The saturation field of a spin-½ Heisenberg strip with two sites, two triangles and three squares per cell

Each cell n ∈ ℤ has spins aₙ and bₙ of length ½ (ħ = 1), and

H = H₀ − h Sᶻ_total, with H₀ = Σₙ [0.75 (aₙ·bₙ + bₙ·aₙ₊₁ + aₙ·aₙ₊₂ + bₙ·bₙ₊₂) + aₙ·aₙ₊₁].

Bracket h_sat, the least h at which the polarized state is a ground state.

Upper bounds are rounded up.

The polarized state has ⟨H₀⟩ = 4 × 0.75 × 1/4 + 1/4 = 1 per cell. A magnon (one spin lowered by a step) of momentum k costs an eigenvalue of h + T, where the Hermitian matrix T has

T_aa = −2.5 + cos k + 0.75 cos 2k, T_bb = −1.5 + 0.75 cos 2k, T_ab = 0.375 (1 + e^(−ik)).

With u = cos k, det(h + T) = h² + 3u²h + uh − 5.5h + 2.25u⁴ + 1.5u³ − 8.25u² − (81/32)u + 225/32. This is h(h − 1.5) at k = 0 and (h − 2.75)(h − 0.75) at k = π. Over all k, the largest root in h occurs at k ≈ 0.577π. Below it a magnon lowers the energy, so h_sat ≥ h₁ ≈ 3.55700.

For each spin let ν = ½ − Sᶻ and β = S⁺. Then, summing the quadratic form over sites, H = const + β†(h + T)β + V, with

V = Σₙ [0.75 [ν(aₙ)ν(bₙ) + ν(bₙ)ν(aₙ₊₁) + ν(aₙ)ν(aₙ₊₂) + ν(bₙ)ν(bₙ₊₂)] + ν(aₙ)ν(aₙ₊₁)].

Every part is nonnegative at h₁, so h_sat = h₁ exactly.

For comparison, H is the sum of the translates of

K = (1/4) (a₁·b₁ + a₂·b₂ + a₃·b₃) + (3/8) (b₁·a₂ + b₂·a₃) + (1/2) (a₁·a₂ + a₂·a₃) + (3/4) (a₁·a₃ + b₁·b₃) − h[(1/3) (aᶻ₁ + aᶻ₂ + aᶻ₃ + bᶻ₁ + bᶻ₂ + bᶻ₃)],

whose polarized state lies below all its states with 1, 2, 3 and 4 magnons beyond h ≈ 3.952, 3.307, 2.417 and 1.654 respectively (no larger number needs more than the highest of these), so h_sat ≤ 3.952. Adding to K the best terms that cancel between translates gives 3.55701.

With coupling g on aₙ·bₙ + bₙ·aₙ₊₁ + aₙ·aₙ₊₂ + bₙ·bₙ₊₂, the cluster a₁…b₄ confirms each h₁ as h_sat to 0.00001:

g | h₁ | reached at
−0.75 | 1.25 | k = π
0.375 | 2.4731 | k ≈ 0.718π
1.125 | 4.8363 | k ≈ 0.532π
1.5 | 6.1773 | k ≈ 0.513π
2.25 | 8.9184 | k ≈ 0.496π
3 | 11.6866 | k ≈ 0.489π